The second electron miniband of a CdTe/CdMgTe superlattice with ten layers in 25.8 nm

At zero in-plane momentum, an electron's envelope u(z) has H = −(d/dz) p (d/dz) + V, with p = (38.1/m) meV nm² for a relative mass m. These model layers repeat without end:

layer | material | d (nm) | V (meV) | m
1 | Cd0.7Mg0.3Te | 0.8 | 360 | 0.12
2 | CdTe | 4 | 0 | 0.1
3 | Cd0.7Mg0.3Te | 1.5 | 360 | 0.12
4 | CdTe | 4 | 0 | 0.1
5 | Cd0.7Mg0.3Te | 1.5 | 360 | 0.12
6 | CdTe | 4 | 0 | 0.1
7 | Cd0.7Mg0.3Te | 1.5 | 360 | 0.12
8 | CdTe | 4 | 0 | 0.1
9 | Cd0.7Mg0.3Te | 1 | 360 | 0.12
10 | CdTe | 3.5 | 0 | 0.1

Enclose miniband 2 for all Bloch vectors, in meV.

All bounds are rounded outwards (lower ones down, upper ones up). Widths, gaps and percentages come from the printed bounds.

A free (Neumann) cut lets u jump, so it can only lower the levels. A hard (Dirichlet) one forces u = 0, and can only raise them. Neither leaves any dependence on the Bloch vector. Cutting all ten interfaces leaves boxes with levels V + p(jπ/d)², from j = 0 if free and j = 1 if hard. Here p ≈ 317.50, 381.00, 317.50, 381.00, 317.50, 381.00, 317.50, 381.00, 317.50, 381.00 and pπ²/d² ≈ 4896.2, 235.02, 1392.7, 235.02, 1392.7, 235.02, 1392.7, 235.02, 3133.6, 306.96. Rounded outwards, the free levels start 0, 0, 0 and the hard ones 236, 236, 236.

Cutting through the middles of layers 1, 3, 5, 7 and 9 leaves five wells.

between layers | lowest free levels ≥ | lowest hard levels ≤
1 and 3 | 58.5, 278.2 | 139.4
3 and 5 | 69.5 | 124.9, 502.0
5 and 7 | 69.5 | 124.9, 502.0
7 and 9 | 62.5 | 134.4
9 and 1 | 60.1, 324.7 | 186.0

Sorted, these put miniband 2 in [60.1, 124.9] and miniband 3 above 62.5, which doesn't separate them.

Each level is certified by a count. A layer's solution with end values u and w gives ⟨H − E⟩ = a(u² + w²) − 2buw, where q = √(|E − V|/p), a = pq cot qd and b = pq/sin qd (hyperbolic if E < V). Adding these forms gives an exact Schur complement, a cyclic matrix in which neighbouring interfaces couple by −b (the last by +b if u is antiperiodic). So the levels below E number Σ ⌊qd/π⌋, over layers with E > V, plus that matrix's negative pivots (Wittrick–Williams).

By Floquet theory the bottom of miniband 2 is the second antiperiodic level. At E = 72.9, with p and q unrounded in the later columns:

layer | E − V | q | qd | a | b
1 | −287.1 | 0.9509 | 0.761 | 470.64 | 361.03
2 | 72.9 | 0.4374 | 1.750 | −30.14 | 169.36
3 | −287.1 | 0.9509 | 1.426 | 338.88 | 153.90
4 | 72.9 | 0.4374 | 1.750 | −30.14 | 169.36
5 | −287.1 | 0.9509 | 1.426 | 338.88 | 153.90
6 | 72.9 | 0.4374 | 1.750 | −30.14 | 169.36
7 | −287.1 | 0.9509 | 1.426 | 338.88 | 153.90
8 | 72.9 | 0.4374 | 1.750 | −30.14 | 169.36
9 | −287.1 | 0.9509 | 0.951 | 407.89 | 274.26
10 | 72.9 | 0.4374 | 1.531 | 6.64 | 166.79

From the interface before layer 1, the diagonal is 477.28, 440.50, 308.74, 308.74, 308.74, 308.74, 308.74, 308.74, 377.75, 414.53 and the corner entry 166.79. These rounded entries have pivots 477, 167, 137, 136, 98.4, 68.0, −113, 519, 322, 8.8, of the same signs as the exact ones, so the count is 0 + 1 = 1 and the bottom is above 72.9.

The top of miniband 2 is the second periodic level. At E = 81.5:

layer | E − V | q | qd | a | b
1 | −278.5 | 0.9366 | 0.749 | 468.50 | 362.04
2 | 81.5 | 0.4625 | 1.850 | −50.52 | 183.31
3 | −278.5 | 0.9366 | 1.405 | 335.47 | 155.30
4 | 81.5 | 0.4625 | 1.850 | −50.52 | 183.31
5 | −278.5 | 0.9366 | 1.405 | 335.47 | 155.30
6 | 81.5 | 0.4625 | 1.850 | −50.52 | 183.31
7 | −278.5 | 0.9366 | 1.405 | 335.47 | 155.30
8 | 81.5 | 0.4625 | 1.850 | −50.52 | 183.31
9 | −278.5 | 0.9366 | 0.937 | 405.32 | 275.43
10 | 81.5 | 0.4625 | 1.619 | −8.46 | 176.42

From the interface before layer 1, the diagonal is 460.04, 417.98, 284.95, 284.95, 284.95, 284.95, 284.95, 284.95, 354.80, 396.86 and the corner entry −176.42. These rounded entries have pivots 460, 133, 32.4, −459, 358, 218, 131, 100, 19.4, −6.3, of the same signs as the exact ones, so the count is 0 + 2 = 2 and the top is below 81.5.

Bisecting on the same count gives the levels for each choice of cut:

cut at | bottom ≥ | top ≤ | excess over the last row's width | time
every interface | 0 | 236 | 2660% | –
every barrier | 60.1 | 124.9 | 658% | 0.7 s
middle of layer 1 only | 64.2 | 83.7 | 128% | 0.2 s on average
middle of layer 2 only | 71.3 | 83.0 | 37% | –
middle of layer 3 only | 71.83 | 81.53 | 13% | –
middle of layer 4 only | 72.40 | 81.87 | 11% | –
middle of layer 5 only | 72.87 | 82.88 | 17% | –
middle of layer 6 only | 72.8 | 83.7 | 27% | –
middle of layer 7 only | 72.3 | 83.2 | 27% | –
middle of layer 8 only | 71.7 | 81.9 | 19% | –
middle of layer 9 only | 66.8 | 81.5 | 72% | –
middle of layer 10 only | 66.2 | 82.9 | 95% | –
no cut | 72.94 | 81.49 | – | 0.2 s

The free cut in layer 1 loses about 8.7 at the bottom. Adding γu² just after it and subtracting γu² just before it changes nothing in the uncut crystal, but makes the bound 72.48 at γ = 170, 72.94 at γ = 330 and 72.79 at γ = 660 meV nm. These γ are chosen from the uncut crystal's edge state, as about half, once and twice its p(du/dz)/u ≈ 330 there.

With no cut, the bottom is also at most 72.95 and the top at least 81.48, so the width lies in [8.53, 8.55]. Miniband 1 ends in [64.20, 64.21], so the gap below lies in [8.73, 8.75]. Miniband 3 starts in [83.67, 83.68], so the gap above lies in [2.18, 2.20].